The anatomy of a DQG certificate for NaAlH₂ with Al–H1 at 2.8 Å, (6e, 10o)

The model geometry is planar C2v, with these bond lengths in Å: Na–Al 2.92; each Al–H 1.62. Angle: H1–Al–H2 108°. From there Al–H1 is set to 2.8 Å, the pieces moving rigidly. H is the Coulomb Hamiltonian of 6 electrons in the 10 natural orbitals of a ¹A′ CASSCF/cc-pVDZ solution, with 10 inner orbitals (8 a′, 2 a″) kept full. This finite model is defined by its integrals in double precision, and its lower bounds say nothing about the continuum.

Orbitals (Cs labels; main atomic weights; outer means beyond the valence shells):
1 (a′): σ(Al–H2); H2 1s 55%, Al 3s 25%
2 (a′): σ(Na–Al); Al 3s 44%, Al 3p 28%
3 (a′): σ(Al–H1); H1 1s 56%, Al 3p 36%
4 (a′): σ*(Al–H1); Al 3p 43%, H1 1s 39%
5 (a″): Al 3pπ
6 (a′): σ*(Al–H2); Al 3p 34%, H2 1s 32%
7 (a′): σ*(Na–Al); Na 3s 42%, Al 3p 27%, non-valence 20%
8 (a′), 9 (a′), 10 (a″): outer

The determinant Φ with occupations |2220000000⟩ lies at −404.8063 hartree. E is H's lowest singlet eigenvalue, in millihartree (mEh) from there, and −E will be called the correlation energy. Which spin and symmetry blocks of the D, Q and G conditions carry the lower bound, and which squares hold its slack?

Energy bounds are rounded outwards (lower ones down, upper ones up). The gaps and percentages that follow come from the printed numbers, except the channels' shares in Φ and Ψ, which are rounded to add up to 100%.

⟨H⟩ is linear in the one- and two-electron density matrices (the moments), so its minimum under conditions that every state obeys is a lower bound, here certified in interval arithmetic. The minimizing moments are called the optimum. With annihilators a, occupations n = a†a and their total N, ⟨B†B⟩ ≥ 0 for any linear combination B of monomials aa (D), a†a† (Q) or a†a (G). The moments are spin-invariant, and obey the sum rules ⟨X(N − 6)⟩ = ⟨XS_z⟩ = 0 for X = 1 or a†a. So the 6 electrons form 6 singlet and 9 triplet pairs, and the 14 holes 28 and 63. The singlet operators are P(p,q) = (a_p↑a_q↓ + a_q↑a_p↓)/√2, P(p,p) = a_p↑a_p↓ and C(p,q) = (a†_p↑a_q↑ + a†_p↓a_q↓)/√2, and the triplets are represented by R(p,q) = a_p↑a_q↑ and M(p,q) = a†_p↑a_q↓. Each condition thus splits into a singlet and a triplet channel, which are matrices with a row for each operator.

Full CI (2,598 ¹A′ functions) gives a state Ψ with the leading weights |2220000000⟩ 0.853, |2202000000⟩ 0.075, |2020200000⟩ 0.016, |2020002000⟩ 0.0057, |0220020000⟩ 0.0041, |2110200000⟩ 0.0034 and occupations 1.964, 1.911, 1.820, 0.179, 0.047, 0.029, 0.025, 0.010, 0.008, 0.007. Ψ proves E ≤ −93.83 and is numerically exact, so a lower bound's gap to that is its own slack. DQG gives E ≥ −104.52 in 3.6 s, a gap of 10.69 mEh, or 11% of the correlation energy.

The multipliers found write H − L = Σ w B†B, with L the bound and w ≥ 0 in mEh, up to the sum rules and the spin average. So in Φ the squares add up to −L = 104.52 mEh. These are the largest, with the leading terms of each normalized B (all such details are uncertified).
block | terms of B that annihilate Φ | its other terms | w | ⟨B†B⟩ in Φ | product
G singlet A′ | 0.48 C(1,9) + 0.28 C(3,4) + 0.24 C(4,8) + … | 0.22 C(3,3) − 0.18 C(2,2) + 0.10 C(4,3) + 0.05 C(9,1) − 0.04 C(7,2) + … | 604 | 0.019 | 11.5
Q singlet A′ | 0.75 P†(3,3) + 0.51 P†(3,4) − 0.29 P†(2,3) + … | 0.25 P†(4,4) + … | 175 | 0.063 | 11.0
D singlet A′ | 0.55 P(9,9) + 0.43 P(6,8) + 0.39 P(6,6) + … | 0.13 P(1,1) + 0.04 P(2,2) − 0.02 P(1,2) + … | 366 | 0.020 | 7.32
G singlet A′ | 0.44 C(2,8) + 0.37 C(3,4) + 0.36 C(3,8) + … | 0.12 C(4,3) − 0.08 C(4,2) − 0.08 C(2,2) + 0.06 C(3,3) − 0.03 C(6,2) + … | 245 | 0.026 | 6.37
That is 35% of the sum.

In Ψ they add up to the gap, and the bound would be exact if every B annihilated Ψ. These are the largest there.
block | terms of B that annihilate Φ | its other terms | w | ⟨B†B⟩ in Ψ | product
G singlet A′ | 0.48 C(1,9) + 0.28 C(3,4) + 0.24 C(4,8) + … | 0.22 C(3,3) − 0.18 C(2,2) + 0.10 C(4,3) + 0.05 C(9,1) − 0.04 C(7,2) + … | 604 | 0.0013 | 0.785
G singlet A′ | 0.35 C(1,6) + 0.31 C(6,8) + 0.30 C(10,10) + … | 0.36 C(1,1) − 0.18 C(2,2) − 0.18 C(3,3) + … | 898 | 0.00076 | 0.682
G singlet A′ | 0.63 C(1,8) + 0.38 C(1,6) + 0.23 C(1,7) + … | −0.14 C(1,1) + 0.09 C(2,2) + 0.07 C(4,3) + 0.06 C(3,3) + 0.05 C(6,1) + … | 322 | 0.0015 | 0.483
Q singlet A′ | 0.82 P†(2,2) + 0.37 P†(1,2) + 0.28 P†(2,3) + … | 0.15 P†(5,5) + 0.09 P†(7,7) + 0.07 P†(4,4) + 0.05 P†(6,6) + 0.05 P†(4,6) + … | 115 | 0.0039 | 0.449
That is 22% of the sum.

Each channel's share of those two sums, over all its squares before rounding, and the bound without it:
channel | rows | in Φ | in Ψ | E ≥ without it | factor on the gap
D singlet | 55 | 20% | 15% | −119.2 | ×2.37
D triplet | 45 | < 1% | 12% | −107.11 | ×1.24
Q singlet | 55 | 20% | 7% | −106.56 | ×1.19
Q triplet | 45 | < 1% | < 1% | −104.52 | ×1.00
G singlet | 100 | 45% | 47% | −201.9 | ×10.1
G triplet | 100 | 15% | 19% | −110.30 | ×1.54

Without the G singlet, the optimum violates G, for example on orbitals 1 [σ(Al–H2)], 2 [σ(Na–Al)], 6 [σ*(Al–H2)] and 7 [σ*(Na–Al)]. Take B₁ = a†₆↑a₇↑, B₂ = a†₁↑a₂↑ and B₃ = a†₁↓a₂↓.
rounded mean of | Ψ | optimum
B₁†B₁ = (1−n₆↑)n₇↑ = n₇↑ − n₆↑n₇↑ | 0.012 | 0.059
B₂†B₂ = (1−n₁↑)n₂↑ = n₂↑ − n₁↑n₂↑ | 0.017 | 0.009
B₃†B₃ = (1−n₁↓)n₂↓ = n₂↓ − n₁↓n₂↓ | 0.017 | 0.009
B₁†B₂ = a†₇↑a₆↑a†₁↑a₂↑ = a†₁↑a†₇↑a₆↑a₂↑ | 0.002 | −0.027
B₁†B₃ = a†₇↑a₆↑a†₁↓a₂↓ = a†₁↓a†₇↑a₆↑a₂↓ | 0.000 | −0.023
B₂†B₃ = a†₂↑a₁↑a†₁↓a₂↓ = −a†₁↓a†₂↑a₂↓a₁↑ | 0.001 | −0.011
For B = B₁ + B₂ + B₃, the last column gives ⟨B†B⟩ = 0.059 + 0.009 + 0.009 − 2×0.027 − 2×0.023 − 2×0.011 = −0.045, against 0.052 in Ψ.

Without the D singlet, the optimum violates D, for example on orbitals 3 [σ(Al–H1)], 4 [σ*(Al–H1)] and 5 [Al 3pπ]. Take B₁ = a₃↓a₃↑, B₂ = a₄↓a₄↑ and B₃ = a₅↓a₅↑.
rounded mean of | Ψ | optimum
B₁†B₁ = n₃↑n₃↓ | 0.901 | 0.878
B₂†B₂ = n₄↑n₄↓ | 0.084 | 0.096
B₃†B₃ = n₅↑n₅↓ | 0.023 | 0.008
B₁†B₂ = a†₃↑a†₃↓a₄↓a₄↑ | −0.266 | −0.284
B₁†B₃ = a†₃↑a†₃↓a₅↓a₅↑ | −0.015 | −0.021
B₂†B₃ = a†₄↑a†₄↓a₅↓a₅↑ | 0.006 | −0.037
For B = B₁ + 2B₂ + 2B₃, the last column gives ⟨B†B⟩ = 0.878 + 4×0.096 + 4×0.008 − 4×0.284 − 4×0.021 − 8×0.037 = −0.222, against 0.253 in Ψ.

Without the G triplet, the optimum violates G, for example on orbital 1 [σ(Al–H2)]. For B = a†₁↑a₁↓, B†B = (1−n₁↑)n₁↓ = n₁↓ − n₁↑n₁↓ has the mean 0.003 in Ψ, but −0.006 in that optimum.

Without the D triplet, the optimum violates D, for example on orbitals 2 [σ(Na–Al)], 3 [σ(Al–H1)], 4 [σ*(Al–H1)] and 7 [σ*(Na–Al)]. Take B₁ = a₄↑a₃↑ and B₂ = a₇↑a₂↑.
rounded mean of | Ψ | optimum
B₁†B₁ = n₃↑n₄↑ | 0.0070 | 0.0056
B₂†B₂ = n₂↑n₇↑ | 0.0031 | 0.0004
B₁†B₂ = a†₃↑a†₄↑a₇↑a₂↑ | −0.0023 | −0.0043
In the last column the cross term's size exceeds the Cauchy–Schwarz limit √(0.0056×0.0004) = 0.0015. For B = B₁ + B₂, ⟨B†B⟩ = 0.0056 + 0.0004 − 2×0.0043 = −0.0026, against 0.0055 in Ψ.

Without the Q singlet, the optimum violates Q, for example on orbitals 2 [σ(Na–Al)], 3 [σ(Al–H1)] and 4 [σ*(Al–H1)]. Take B₁ = a†₄↑a†₄↓, B₂ = a†₃↑a†₃↓ and B₃ = a†₂↑a†₂↓.
rounded mean of | Ψ | optimum
B₁†B₁ = (1−n₄↑)(1−n₄↓) = 1 − n₄↑ − n₄↓ + n₄↑n₄↓ | 0.905 | 0.896
B₂†B₂ = (1−n₃↑)(1−n₃↓) = 1 − n₃↑ − n₃↓ + n₃↑n₃↓ | 0.081 | 0.086
B₃†B₃ = (1−n₂↑)(1−n₂↓) = 1 − n₂↑ − n₂↓ + n₂↑n₂↓ | 0.034 | 0.040
B₁†B₂ = a₄↓a₄↑a†₃↑a†₃↓ = a†₃↑a†₃↓a₄↓a₄↑ | −0.266 | −0.273
B₁†B₃ = a₄↓a₄↑a†₂↑a†₂↓ = a†₂↑a†₂↓a₄↓a₄↑ | −0.038 | −0.076
B₂†B₃ = a₃↓a₃↑a†₂↑a†₂↓ = a†₂↑a†₂↓a₃↓a₃↑ | 0.015 | 0.001
For B = B₁ + 3B₂ + 2B₃, the last column gives ⟨B†B⟩ = 0.896 + 9×0.086 + 4×0.040 − 6×0.273 − 4×0.076 + 12×0.001 = −0.100, against 0.202 in Ψ.

Dropping a single symmetry block of G gives these lower bounds, and factors on the gap.
symmetry | rows | singlet | triplet
A′ | 68 | −193.7 (×9.34) | −109.58 (×1.47)
A″ | 32 | −115.6 (×2.04) | −104.71 (×1.02)